Ising model on the half-garnet lattice, with J₁, J₂ and J₃

The infinite half-garnet lattice has sites (3,0,−2), (2,1,0), (−2,3,0), (0,2,1), (1,0,2), (0,−2,3), repeated with periods (4,4,4), (4,−4,4) and (−4,4,4), with metric R² = x² + y² + z². Each site has a spin σ = ±1, and H = Σ J σᵢσⱼ, counting each pair once, with couplings labelled by symmetry class.

class | R² | example | pairs per site
1 | 6 | (2,1,0) to (0,2,1) | 2
2 | 20 | (2,1,0) to (−2,3,0) | 2
3 | 22 | (−2,3,0) to (1,0,2) | 2

Bound the ground-state energy per site, E₀, for (J₁, J₂, J₃) = (−3, 1, 1), (10, 2, 1), (3, −1, 1) and (4, 1, 2).

With spatial averages C = ⟨σᵢσⱼ⟩, the energy per site is E = 2J₁C₁ + 2J₂C₂ + 2J₃C₃. An inequality that holds in every state of a small cluster can be averaged over all the cluster's symmetry images. That makes it a linear constraint on these moments in any configuration, periodic or not. Below, a, b, c, … are the values on a cluster's sites, in order, and brackets give the classes of their pairs. Each step adds a constraint that the last optimum violates, and minimizes E again. The steps were picked from a wider search, with the final certificate known.

For (−3, 1, 1), E = −6C₁ + 2C₂ + 2C₃. Term by term, E ≥ −10 at the moments (C₁, C₂, C₃) = (1, −1, −1).
On the triangle a (3,0,−2), b (2,1,0), c (0,2,1) [ab, bc in class 1; ac in 3], ⟨(a−b+c)²⟩ = 3 − 4C₁ + 2C₃ ≥ 1, as the sum is odd, so L₁ = 1 − 2C₁ + C₃ ≥ 0. It was −2 at the last optimum; now linear programming gives E ≥ −6 at (1, −1, 1).
On the triangle a (2,1,0), b (−2,3,0), c (0,2,1) [ac, bc in 1; ab in 2], (a+b−c)² ≥ 1 gives L₂ = 1 − 2C₁ + C₂ ≥ 0. It was −2; now E ≥ −4 at (0, −1, −1).
On (2,1,0), (−2,3,0), (1,0,2) [ac in 1; ab in 2; bc in 3], (a+b+c)² ≥ 1 gives L₃ = 1 + C₁ + C₂ + C₃ ≥ 0. It was −1; now E ≥ −18/5 at (1/5, −3/5, −3/5).
On a (3,0,−2), b (4,2,−1), c (2,1,0), d (0,2,1), e (1,0,2) [ab, ac, bc, cd, ce, de in 1; ae, bd in 2; ad, be in 3], ⟨(a+b−c+d+e)²⟩ = 5 − 4C₁ + 4C₂ + 4C₃ ≥ 1, so L₄ = 1 − C₁ + C₂ + C₃ ≥ 0. It was −2/5; now E ≥ −10/3 at (1/3, −1/3, −1/3).
The certificate is E + 10/3 = (4/3)L₁ + (4/3)L₂ + (2/3)L₄, in which no term is negative. From above, a search of periodic cells suggests σ = −1 only where x + 2y + 2z ≡ 0, 2, 3, 7 mod 8 (12-site cell). Per cell 8 of 24, 16 of 24 and 16 of 24 pairs are antiparallel, which matches the optimum, so E₀ = −10/3.
Relative to the ordering energy (a uniformly random configuration’s energy minus this one’s), 10/3, the gap went 200%, 80%, 20%, 8.0%, 0, and dropping one constraint reopens it to 80% (L₁), 80% (L₂) or 8.0% (L₄). For general couplings the multipliers are (2J₃ − 2J₁ − 4J₂)/3 on L₁, (2J₂ − 2J₁ − 4J₃)/3 on L₂ and (2J₁ + 4J₂ + 4J₃)/3 on L₄. Varying J₂ alone, the proof holds for 1/2 ≤ J₂ ≤ 2. Below 1/2 the structure is beaten by σ = +1 everywhere, with moments (1, 1, 1). Above 2 it is beaten by σ = −1 only where x − y − z ≡ 1 mod 4 (6-site cell), with moments (0, −1, 0).

For (10, 2, 1), E = 20C₁ + 4C₂ + 2C₃. With L₁ to L₄, E ≥ −22 at (−1, −1, 1).
On (2,1,0), (0,2,1), (1,0,2) [all pairs in class 1], (a+b+c)² ≥ 1 gives L₅ = 1 + 3C₁ ≥ 0. It was −2; now E ≥ −10 at (−1/3, −1, 1/3).
On the sites of L₂, (a+b+c)² ≥ 1 gives L₆ = 1 + 2C₁ + C₂ ≥ 0. It was −2/3; now E ≥ −26/3 at (−1/3, −1/3, −1/3).
On the sites of L₄, ⟨(a+b+c+d+e)²⟩ = 5 + 12C₁ + 4C₂ + 4C₃ ≥ 1, so L₇ = 1 + 3C₁ + C₂ + C₃ ≥ 0. It was −2/3; now E ≥ −22/3 at (−1/3, −1/3, 1/3).
The certificate is E + 22/3 = (10/3)L₅ + 2L₆ + 2L₇. Take σ = −1 only where 2x + 2y + z ≡ 0, 3, 6, 7 mod 8 (12-site cell). Per cell 16 of 24, 16 of 24 and 8 of 24 pairs are antiparallel, which matches the optimum, so E₀ = −22/3.
Relative to the ordering energy, 22/3, the gap went 200%, 36%, 18%, 0, and dropping one constraint reopens it to 91% (L₅), 18% (L₆) or 18% (L₇). As C₂ = −1/3 − (2/3)L₅ + L₆, any configuration within ε of E₀ has −1/3 − (1/5)ε ≤ C₂ ≤ −1/3 + (1/2)ε.

For (3, −1, 1), E = 6C₁ − 2C₂ + 2C₃. With L₁ to L₇, E ≥ −6 at (−1/3, 1, −1).
On the sites of L₁, (a+b+c)² ≥ 1 gives L₈ = 1 + 2C₁ + C₃ ≥ 0. It was −2/3; now E ≥ −14/3 at (−1/3, 1, −1/3).
The certificate is E + 14/3 = (2/3)L₅ + 2L₈ + 2(1 − C₂). Take σ = −1 only where x ≡ 1 mod 2 (6-site cell). Per cell 8 of 12, 0 of 12 and 8 of 12 pairs are antiparallel, which matches the optimum, so E₀ = −14/3.
Relative to the ordering energy, 14/3, the gap went 29%, 0, and dropping one constraint reopens it to 29% (L₅) or 29% (L₈). For general couplings the multipliers are (2J₁ − 4J₃)/3 on L₅, 2J₃ on L₈ and −2J₂ on (1 − C₂). Varying J₃ alone, the proof holds for 0 ≤ J₃ ≤ 3/2.

For (4, 1, 2), E = 8C₁ + 2C₂ + 4C₃. With L₁ to L₈, E ≥ −4 at (0, 0, −1).
On a (2,−1,4), b (6,−3,4), c (9,0,2), d (6,3,0), e (3,0,−2), f (0,2,1) [ab in 2; bc, cd, de, ef, fa in 3], one of a = b, b ≠ c, c ≠ d, d ≠ e, e ≠ f, f ≠ a must fail. Their failure rates obey (1 − C₂)/2 + 5(1 + C₃)/2 ≥ 1, or L₉ = 4 − C₂ + 5C₃ ≥ 0. It was −1; now E ≥ −34/9 at (−1/9, 1/9, −7/9).
On (4,2,−1), (−2,3,0), (1,0,2) [ac, bc in 3; ab in a further class 4′, with R² = 38], (a+b+c)² ≥ 1 gives 1 + 2C₃ + C₄′ ≥ 0. On (−4,2,−1), (2,1,0), (0,−2,3) [bc in 3; ab in 4′; ac in a further class 5′, with R² = 48], (b+c−a)² ≥ 1 gives 1 + C₃ − C₄′ − C₅′ ≥ 0. On (−3,−4,−2), (−2,3,0), (1,0,2) [bc in 3; ac in 5′; ab in a further class 7, with R² = 54], (a+b+c)² ≥ 1 gives 1 + C₃ + C₅′ + C₇ ≥ 0. On a (−3,−4,−2), b (−5,0,−2), c (−4,2,−1), d (−2,−5,0), e (2,1,0), f (1,0,2), g (0,−2,3) [ad, bc, ef, fg in 1; ab in 2; dg, eg in 3; ag, bd, cf, df in a further class 4, with R² = 38; ac, ce in 4′; af, cg in 5′; bf, de in a further class 6, with R² = 52; be, cd in 7; ae, bg in a further class 7′, with R² = 54], ⟨(a−b−c+d+e+f+g)²⟩ = 7 + 8C₁ − 2C₂ + 4C₃ − 4C₄′ − 4C₇ ≥ 1, so 3 + 4C₁ − C₂ + 2C₃ − 2C₄′ − 2C₇ ≥ 0. Adding these four with weights 4, 2, 2 and 1 cancels C₄′, C₅′ and C₇ and leaves L₁₀ = 11 + 4C₁ − C₂ + 14C₃ ≥ 0. It was −4/9; now E ≥ −86/23 at (−3/23, 3/23, −17/23).
The certificate is E + 86/23 = (48/23)L₇ + (16/23)L₈ + (2/23)L₁₀. Take σ = −1 only at (2,1,−8), (6,3,−8), (2,9,−8), (7,4,−6), (0,−2,−5), (2,−1,−4), (−2,5,−4), (2,7,−4), (4,−2,−3), (−13,0,−2), (5,4,−2), (3,8,−2), (−4,2,−1), (−14,1,0), (−6,1,0), (6,3,0), (6,11,0), (0,−6,1), (0,2,1), (−9,−4,2), (1,0,2), (7,4,2), (1,8,2), (0,−2,3), (0,6,3), (2,7,4), (−4,−2,5), (4,−2,5), (−3,−4,6), (−5,0,6), (−3,4,6), (−4,2,7), (2,1,8), (0,2,9), (−7,0,10), (0,−2,11), with periods (8,−8,0), (4,4,12), (12,12,−12) (72-site cell). Per cell 88 of 144, 56 of 144 and 112 of 144 pairs are antiparallel, and the moments are (−2/9, 2/9, −5/9), so −86/23 ≤ E₀ ≤ −32/9. The gap, (2/23)·(19/9) = 38/207, comes from L₁₀ = 19/9. The search did not close it.
Relative to the ordering energy, 32/9, the gap went 13%, 6.3%, 5.2%, and dropping one constraint widens it to 31% (L₇), 11% (L₈) or 6.3% (L₁₀). The simpler choice of σ = +1 only at (0,−2,−5), (0,6,−5), (2,−1,−4), (4,−2,−3), (−5,0,−2), (5,4,−2), (2,−7,0), (−2,−5,0), (6,−5,0), (−6,1,0), (6,3,0), (2,9,0), (0,−6,1), (0,2,1), (1,0,2), (−1,4,2), (1,8,2), (0,−2,3), (2,7,4), (2,1,8), with periods (8,0,−8), (4,4,12), (−4,12,−4) (42-site cell) has moments (−4/21, 1/7, −4/7), so the certificate's nonzero terms are L₈ = 1/21 and L₁₀ = 44/21, and it lies (16/23)·(1/21) + (2/23)·(44/21) = 104/483 above the lower bound.

The searches whose results were kept took 1 s.